Energy bounds for the spin-½ Heisenberg chain with bonds from the substitution A → ABBB, B → AA

An infinite chain has spins Sₙ of length ½ (ħ = 1). A bond of type A adds 0.75 Sₙ·Sₙ₊₁ to H, and one of type B adds Sₙ·Sₙ₊₁. The letters are those of the infinite word that A → ABBB, B → AA generates. Bound the ground-state energy per site, e.

Bounds are rounded outwards (lower ones down, upper ones up). Gaps come from the printed bounds.

The word begins ABBBAAAAAAABBBABBBABBBAB. The letter counts transform by [[1, 2], [3, 0]], with leading eigenvalue 3, so A and B have frequencies 1/2 and 1/2. Counting longer words in the substituted ones gives theirs likewise. Share each term equally among the windows of three spins that hold it. H is the sum of the windows' operators, so e is at least the mean of their lowest levels.

bonds | frequency | operator | lowest level
AA | 1/3 | 0.375 S₁·S₂ + 0.375 S₂·S₃ | −0.375
AB | 1/6 | 0.375 S₁·S₂ + 0.5 S₂·S₃ | −(7 + 2√13)/32 ≈ −0.4441
BA | 1/6 | 0.5 S₁·S₂ + 0.375 S₂·S₃ | −(7 + 2√13)/32 ≈ −0.4441
BB | 1/3 | 0.5 S₁·S₂ + 0.5 S₂·S₃ | −0.5

So e ≥ −0.4397.

On five spins equal shares give −0.4238. Shares may depend on the word, if they still add up along the chain. These optimized and rounded ones do better:

bonds | frequency | operator | lowest level
AAAA | 2/9 | 0.12 S₁·S₂ + 0.26 S₂·S₃ + 0.24 S₃·S₄ + 0.13 S₄·S₅ | −0.3511
AAAB | 1/18 | 0.12 S₁·S₂ + 0.28 S₂·S₃ + 0.22 S₃·S₄ + 0.12 S₄·S₅ | −0.3486
AABB | 1/18 | 0.1 S₁·S₂ + 0.18 S₂·S₃ + 0.2 S₃·S₄ + 0.1 S₄·S₅ | −0.2714
ABBB | 1/6 | 0.22 S₁·S₂ + 0.46 S₂·S₃ + 0.4 S₃·S₄ + 0.22 S₄·S₅ | −0.6090
BAAA | 1/18 | 0.12 S₁·S₂ + 0.24 S₂·S₃ + 0.26 S₃·S₄ + 0.13 S₄·S₅ | −0.3504
BABB | 1/9 | 0.08 S₁·S₂ + 0.16 S₂·S₃ + 0.24 S₃·S₄ + 0.1 S₄·S₅ | −0.2746
BBAA | 1/18 | 0.1 S₁·S₂ + 0.2 S₂·S₃ + 0.18 S₃·S₄ + 0.11 S₄·S₅ | −0.2767
BBAB | 1/9 | 0.1 S₁·S₂ + 0.24 S₂·S₃ + 0.16 S₃·S₄ + 0.08 S₄·S₅ | −0.2746
BBBA | 1/6 | 0.22 S₁·S₂ + 0.4 S₂·S₃ + 0.46 S₃·S₄ + 0.21 S₄·S₅ | −0.6049

So e ≥ −0.4107.

From above, cut the chain into blocks in symmetrized ground states, so that cut bonds average to zero. For example, open blocks have ground energies −0.563 for A, −0.750 for B, −1.212 for AAA, −1.385 for AAB, −1.448 for ABB, −1.563 for BAB and −1.616 for BBB. Optimized cuts give e ≤ −0.343 for blocks of up to 2 spins, −0.368 for 4, −0.374 for 6, −0.380 for 8, −0.382 for 10, −0.384 for 12 and −0.385 for 14. With up to six, the main blocks are BBBAB (22% of the spins), BABBB (22%) and AAAAA (11%). After 6 substitutions A and B become blocks of 862 and 596 spins that tile the chain with the frequencies of A and B. On them, matrix-product states of bond dimension 16 have energies of at most −334.33 and −237.62, so the mean energy over the mean length gives e ≤ −0.3922.

In the optimized lower bounds below, each window may pass to the next any operator on their common spins, which can beat the shares printed above. A gap is the distance to −0.3922, as a fraction of |e| ≈ 0.3922.

spins | words | equal shares | gap | optimized | gap | time
3 | 4 | −0.4397 | 12% | −0.4397 | 12% | 0.07 s
4 | 7 | −0.473 | 21% | −0.439 | 12% | 0.2 s
5 | 9 | −0.4238 | 8.1% | −0.4103 | 4.6% | 0.3 s
6 | 11 | −0.438 | 12% | −0.4102 | 4.6% | 0.5 s
7 | 13 | −0.416 | 6.1% | −0.4015 | 2.4% | 0.9 s
8 | 16 | −0.4232 | 7.9% | −0.4013 | 2.3% | 6 s

Hence −0.4013 ≤ e ≤ −0.3922. The lower bound comes from the optimized windows of eight spins in this table, by a separate certificate that is not printed.